Quantum Max Cut on a bipartite graph with 9 vertices and 14 edges

On 9 qubits, hᵢⱼ = (1 − SWAPᵢⱼ)/2 projects on a singlet. Bound the top eigenvalue λ of Σ hᵢⱼ over the 14 edges 1–2, 1–4, 2–3, 2–5, 3–4, 3–6, 4–5, 4–9, 5–6, 5–8, 6–7, 6–9, 7–8, 8–9.

Bounds are rounded outwards (lower ones down, upper ones up). Percentages come from the printed bounds, and the share of λ that the cut achieves is rounded down.

Any state's score bounds λ from below. A maximum cut, {1,3,5,7,9} | {2,4,6,8}, takes every edge, and scores 14/2 as a product state. Singlets on the matching 2–3, 4–9, 5–8, 6–7 leave 1/4 on the other edges, and score 4 + 10/4 = 6.5.

From above, a star of d edges has Σh ≤ (d+1)/2, so the positive parts of 2⟨h⟩ − 1 form a fractional matching. Its dual, yᵢ + yⱼ ≥ 1 with y = 1 on {2,4,6,8} (0 elsewhere), gives λ ≤ (14 + 4)/2 = 9.

Squares of Hermitian operators are nonnegative, and expand by h² = h and {hᵢⱼ, hᵢₖ} = (hᵢⱼ + hᵢₖ − hⱼₖ)/2. Images are under (1 7)(2 8)(3 9)(4 6).
  (2 − (h₁₂ + h₂₃ + h₂₅))² = 4 − 2(h₁₂ + h₂₃ + h₂₅) − 0.5(h₁₃ + h₁₅ + h₃₅), weight 5, 2 images
  (5 − 2(h₁₄ + h₃₄ + h₄₅ + h₄₉))² = 25 − 10(h₁₄ + h₃₄ + h₄₅ + h₄₉) − 2(h₁₃ + h₁₅ + h₁₉ + h₃₅ + h₃₉ + h₅₉), weight 1, 2 images
The weighted sum is ≥ 0, with constant 2×5×4 + 2×25 = 90. Dropping non-edges, each coefficient of −h should reach 10:
  1–2, 7–8: 5×2 = 10
  1–4, 6–7: 10
  2–3, 8–9: 5×2 = 10
  2–5, 5–8: 5×2 = 10
  3–4, 6–9: 10
  3–6, 4–9: 10
  4–5, 5–6: 10
So λ ≤ 90/10 = 9.

Diagonalization certifies 8.80735 ≤ λ ≤ 8.80736. Measured from the lower end, the stars are 2.2% off and these squares 2.2%. At level k of a hierarchy, a semidefinite program finds the best sum of squares of degree-k polynomials in Paulis or swaps:
  Pauli level 1 (20 moments): λ ≤ 14.0001, 59% off
  swap level 1 (218 moments): λ ≤ 8.8430, 0.40% off
  Pauli level 2 (218 moments, 0.1 s): λ ≤ 8.8218, 0.16% off
  swap level 1 plus products of two edges (720 moments, 0.9 s): λ ≤ 8.80736, <0.001% off

Uncertified ⟨h⟩ at swap level 1 (in brackets, the top eigenstate), for one edge of each symmetry class: 0.70 (0.71) on 1–2, 0.64 (0.64) on 1–4, 0.66 (0.65) on 2–3, 0.61 (0.59) on 2–5, 0.62 (0.62) on 3–4, 0.60 (0.59) on 3–6, 0.60 (0.59) on 4–5.

Total spin 9/2 scores 0. For each lower total spin S, the top eigenvalue, and its bound from swap level 1 with ⟨hS²⟩ = S(S+1)⟨h⟩ imposed:
  S = 7/2, irrep [8,1], dimension 9 − 1 = 8: x/2 ≈ 3.396, where x² − 9x + 15 = 0; bound 3.396
  S = 5/2, irrep [7,2], dimension 36 − 9 = 27: 5.926; bound 6.015
  S = 3/2, irrep [6,3], dimension 84 − 36 = 48: 7.700; bound 7.816
  S = 1/2, irrep [5,4], dimension 126 − 84 = 42: 8.807; bound 8.840
Only S = 1/2 has a bound reaching λ.

By the printed squares alone, the cut achieves 7/9 ≥ 77.7% of λ.